One electron on the bare nuclei of C₆H₄ (SMILES C#C/C=C\C#C)

The 10 nuclei of C₆H₄ are fixed by this idealized Z-matrix, in bohr and degrees:
C1
C2 C1 2.25
C3 C2 2.7 C1 180
C4 C3 2.55 C2 124
C5 C4 2.7 C3 124 C2 0
C6 C5 2.25 C4 180
H7 C1 2 C2 180
H8 C3 2.05 C2 117 C4 180
H9 C4 2.05 C3 119 C2 180
H10 C6 2 C5 180
One nonrelativistic electron in ℝ³ has H = −½Δ − Σ Zᵢ/rᵢ in atomic units. We enclose the deepest levels of this ion, C₆H₄³⁹⁺.

Bounds are rounded outwards (lower ones down, upper ones up). Percentages come from the printed numbers.

Near a nucleus Z, the other 9 attract by Φ + U₁ + U₂ + …, where the multipole Uₗ has the angular mean square (Mₗrˡ)²/(2l+1), so M₁ is the field. Its 1s level should be near e = −Z²/2 − Φ. Distances are shown rounded, but all sums use them unrounded.
C1 and C6: Φ = 6/2.25 + 6/4.95 + 6/6.72 + 6/7.08 + 6/8.09 + 1/2 + 1/6.16 + 1/8.64 + 1/9.35 ≈ 7.247, so e ≈ −25.247. The fields at C1, 1.2 from C2, 0.25 from H7, 0.24 from C3, 0.13 from C4 and 5 more, combine to M₁ = 1.50; M₂ = 0.730 and M₃ = 0.184.
C2 and C5: Φ = 6/2.25 + 6/2.7 + 6/4.64 + 6/5.57 + 6/7.08 + 1/4.25 + 1/4.06 + 1/6.46 + 1/8.69 ≈ 8.859, so e ≈ −26.859. The fields at C2, 1.2 from C1, 0.82 from C3, 0.28 from C4, 0.19 from C5 and 5 more, combine to M₁ = 0.398; M₂ = 0.896 and M₃ = 0.121.
C3 and C4: Φ = 6/4.95 + 6/2.7 + 6/2.55 + 6/4.64 + 6/6.72 + 1/6.95 + 1/2.05 + 1/3.97 + 1/8.64 ≈ 8.974, so e ≈ −26.974. The fields at C3, 0.92 from C4, 0.82 from C2, 0.28 from C5, 0.24 from C1 and 5 more, combine to M₁ = 1.08; M₂ = 0.524 and M₃ = 0.260.

Cutting space into disjoint balls and their exterior, with Neumann conditions, lowers every level. For a nucleus alone in a ball of radius d, the slopes of hydrogen's regular s and p solutions at Zd give floors, in units of Z²: C (d = 0.9) has its first two levels above −0.504×36 and −0.183×36; H (d = 0.6) has no level under −2.557. In C2's ball the others attract by at most Σ Z/(distance − 0.9) ≈ 6/1.35 + 6/1.8 + 6/3.74 + 6/4.67 + 6/6.18 + 1/3.35 + 1/3.16 + 1/5.56 + 1/7.79, which rounds up to 12.6. The exterior's potential is harmonic, so it is lowest on some ball's surface. For each ball, here are that attraction, the floors under its first two levels, and the floor under the potential on its surface.
ball | others | first | second | surface
C1, C6 | 10.2 | −28.4 | −16.8 | −16.9
C2, C3, C4, C5 | 12.6 | −30.8 | −19.2 | −19.3
H8 (the worst H) | 11.0 | −13.6 | – | −12.7
So at most 6 levels lie under ρ = −19.3, set by C2's surface, and the ground energy is at least −30.8, against −800 for the united atom.

With that count, Temple's lower bound lies about σ²/(−19.3 − e) under the energy of a trial function with variance σ². A plain 1s has σ² ≈ M₁²/Z² + 9M₂²/2Z⁴ + 45M₃²/Z⁶. The factor 1 + Σ Uₗ(1/(lZ²) + r/((l+1)Z)), over l ≤ L, cancels those multipoles and gains about 9M₁²/4Z⁴ + 15M₂²/2Z⁶ + 525M₃²/8Z⁸.
C1 and C6: σ² ≈ 1.50²/36 + 0.730²/288 + 0.184²/1037 ≈ 0.064, and with every remainder bounded it is at most 0.066, costing 0.066/5.95 = 0.011. Polarizing gains 0.0039 + 8.6×10⁻⁵ + 1.3×10⁻⁶, and leaves σ² ≤ 0.0028, 0.00029, 0.00022 for L = 1, 2, 3.
C2 and C5: σ² ≈ 0.398²/36 + 0.896²/288 + 0.121²/1037 ≈ 0.0072, and with every remainder bounded it is at most 0.0074, costing 0.0074/7.56 = 0.00098. Polarizing gains 0.00028 + 0.00013 + 5.7×10⁻⁷, and leaves σ² ≤ 0.0029, 4.7×10⁻⁵, 3.0×10⁻⁵ for L = 1, 2, 3.
C3 and C4: σ² ≈ 1.08²/36 + 0.524²/288 + 0.260²/1037 ≈ 0.033, and with every remainder bounded it is at most 0.034, costing 0.034/7.67 = 0.0044. Polarizing gains 0.0020 + 4.4×10⁻⁵ + 2.6×10⁻⁶, and leaves σ² ≤ 0.0012, 0.00014, 4.7×10⁻⁵ for L = 1, 2, 3.

Lehmann's method treats the 6 functions together: if (H−λ)(H−ρ) is negative on the span of m of them, m levels lie between λ and ρ. Terms between sites are bounded by Cauchy–Schwarz. This and Ritz's upper bounds take 0.7 s of interval arithmetic. The table has each level's enclosure without polarization, its widths before rounding as L grows, and the best enclosure.
level | near | L=0 | widths at L=1, 2, 3 | best | width/Φ
1 | C3/C4 | [−26.9797, −26.9739] | 0.001, 0.001, 0.001 | [−26.978, −26.976] | 0.02%
2 | C3/C4 | [−26.9784, −26.9728] | 0.001, 0.001, 0.001 | [−26.977, −26.975] | 0.02%
3 | C2/C5 | [−26.86013, −26.85913] | 0.0004, 1×10⁻⁵, 1×10⁻⁵ | [−26.85955, −26.85953] | 0.0002%
4 | C2/C5 | [−26.86013, −26.85913] | 0.0004, 1×10⁻⁵, 1×10⁻⁵ | [−26.85955, −26.85953] | 0.0002%
5 | C1/C6 | [−25.258, −25.246] | 0.0005, 5×10⁻⁵, 4×10⁻⁵ | [−25.25092, −25.25087] | 0.0007%
6 | C1/C6 | [−25.258, −25.246] | 0.0005, 5×10⁻⁵, 4×10⁻⁵ | [−25.25092, −25.25087] | 0.0007%

C3 and C4, 2.55 apart, have an element of H − e of at most 0.002 between their functions, which limits the widths more than σ² does. Levels 1 and 2 aren't resolved, and differ by at most 0.0030. The C levels spread over at least 1.72, from C3/C4 up to C1/C6. The balls' −30.8 was 14% too low.